The Neumann gap of a polyomino of 24 squares

· · · · A · · · ·
· · · · B · C D ·
· · · E F G H I ·
J K L M N O P Q R
S T · · U V · W ·
· · · · · X · · ·

With ∂ψ/∂n = 0 on the boundary of these 24 unit squares, the continuum −∇² has λ₁ = 0. Bound λ₂. Does the Payne–Weinberger bound for convex regions survive?

Bounds are rounded outwards (lower ones down, upper ones up). Widths and ratios come from the printed bounds.

Let m be the mean of ψ on a square. Over adjacent pairs, Σ(m − m′)² ≤ ∫|∇ψ|², and the variance within the squares is at most ∫|∇ψ|²/π². Adding the variances between and within them gives 1/λ₂ ≤ 1/a + 1/π², where a is the gap of the squares' graph Laplacian.

Dropping DI, EM, FN, HP, IQ, NU and ST leaves a tree. Join every pair of squares by its path. By Cauchy–Schwarz, 24/a is at most the largest total length of the paths through one link.

link | smaller side | sizes | each side's summed distances to it | total length
GO | ABCDEFGHI | 9, 15 | 16, 40 | 9×15 + 15×16 + 9×40 = 735
NO | JKLMNST | 7, 17 | 19, 39 | 7×17 + 17×19 + 7×39 = 715
MN | JKLMST | 6, 18 | 13, 56 | 6×18 + 18×13 + 6×56 = 678
LM | JKLST | 5, 19 | 8, 74 | 5×19 + 19×8 + 5×74 = 617
KL | JKST | 4, 20 | 4, 93 | 4×20 + 20×4 + 4×93 = 532
FG | ABEF | 4, 20 | 4, 63 | 4×20 + 20×4 + 4×63 = 412
GH | CDHI | 4, 20 | 4, 63 | 4×20 + 20×4 + 4×63 = 412
OP | PQRW | 4, 20 | 5, 56 | 4×20 + 20×5 + 4×56 = 404
PQ | QRW | 3, 21 | 2, 76 | 3×21 + 21×2 + 3×76 = 333
JK | JS | 2, 22 | 1, 114 | 2×22 + 22×1 + 2×114 = 294
OV | UVX | 3, 21 | 2, 60 | 3×21 + 21×2 + 3×60 = 285
BF | AB | 2, 22 | 1, 84 | 2×22 + 22×1 + 2×84 = 234
CH | CD | 2, 22 | 1, 84 | 2×22 + 22×1 + 2×84 = 234
JS | S | 1, 23 | 0, 136 | 23 + 136 = 159
KT | T | 1, 23 | 0, 116 | 23 + 116 = 139
AB | A | 1, 23 | 0, 106 | 23 + 106 = 129
CD | D | 1, 23 | 0, 106 | 23 + 106 = 129
QR | R | 1, 23 | 0, 98 | 23 + 98 = 121
QW | W | 1, 23 | 0, 98 | 23 + 98 = 121
EF | E | 1, 23 | 0, 86 | 23 + 86 = 109
HI | I | 1, 23 | 0, 86 | 23 + 86 = 109
UV | U | 1, 23 | 0, 82 | 23 + 82 = 105
VX | X | 1, 23 | 0, 82 | 23 + 82 = 105

So a ≥ 8/245 and λ₂ ≥ 0.0325. The full Laplacian has the diagonal (1, 2, 2, 2, 2, 4, 3, 4, 3, 2, 3, 2, 3, 4, 4, 3, 4, 1, 2, 2, 2, 3, 1, 1). With 0.0817 taken off it, the pivots are 0.918, 0.829, 1.92, 1.40, 1.92, 2.19, 2.46, 2.80, 1.53, 1.92, 2.40, 1.50, 1.58, 2.30, 2.66, 1.77, 2.11, 0.445, 1.23, −0.146, 1.73, 1.81, 0.061, 0.015. Only T's is negative, so a > 0.0817 and λ₂ ≥ 0.0810. From above, try a bilinear ψ with these corner values:

  ·   ·   ·   ·  −1  −1   ·   ·   ·   ·
  ·   ·   ·   ·  −1  −1  −9  −9  −9   ·
  ·   ·   ·   2   0  −2  −7  −9  −9   ·
 21  19  15   6   1  −3  −6  −9 −10 −11
 21  20  16   8   0  −3  −5  −9 −10 −11
 21  20  20   ·  −2  −3  −4 −10 −10   ·
  ·   ·   ·   ·   ·  −4  −4   ·   ·   ·

Summed from A to X, ∫|∇ψ|² = (0 + 10 + 16 + 0 + 120 + 58 + 100 + 40 + 4 + 16 + 102 + 448 + 264 + 76 + 40 + 76 + 6 + 6 + 6 + 64 + 34 + 16 + 4 + 4)/6 = 755/3, ∫ψ² = (36 + 40 + 2608 + 2916 + 240 + 64 + 778 + 2182 + 3082 + 14770 + 11076 + 4780 + 636 + 94 + 670 + 1930 + 3252 + 3972 + 15132 + 13024 + 160 + 514 + 3424 + 508)/36 = 21472/9 and ∫ψ = 1/2. Without its mean, ψ gives λ₂ ≤ 0.106. On triangles of diameter h, Crouzeix–Raviart elements with Liu's correction, and conforming linear ones, give these lower and upper bounds:

h | edges | lower | upper | width/upper | time
1 | 162 | 0.086 | 0.106 | 19% | 10 ms
1/2 | 612 | 0.0915 | 0.0992 | 7.8% | 30 ms
1/4 | 2376 | 0.0937 | 0.0967 | 3.1% | 60 ms
1/8 | 9360 | 0.0945 | 0.0958 | 1.4% | 0.5 s (also bounding λ₃ to λ₆)

The farthest corners are 9 apart across and 2 in height. For a convex region, Payne and Weinberger would give λ₂ ≥ π²/85 = 0.116. Here that is false: it is 1.21 times the upper bound 0.0958, and the bilinear trial state already refutes it.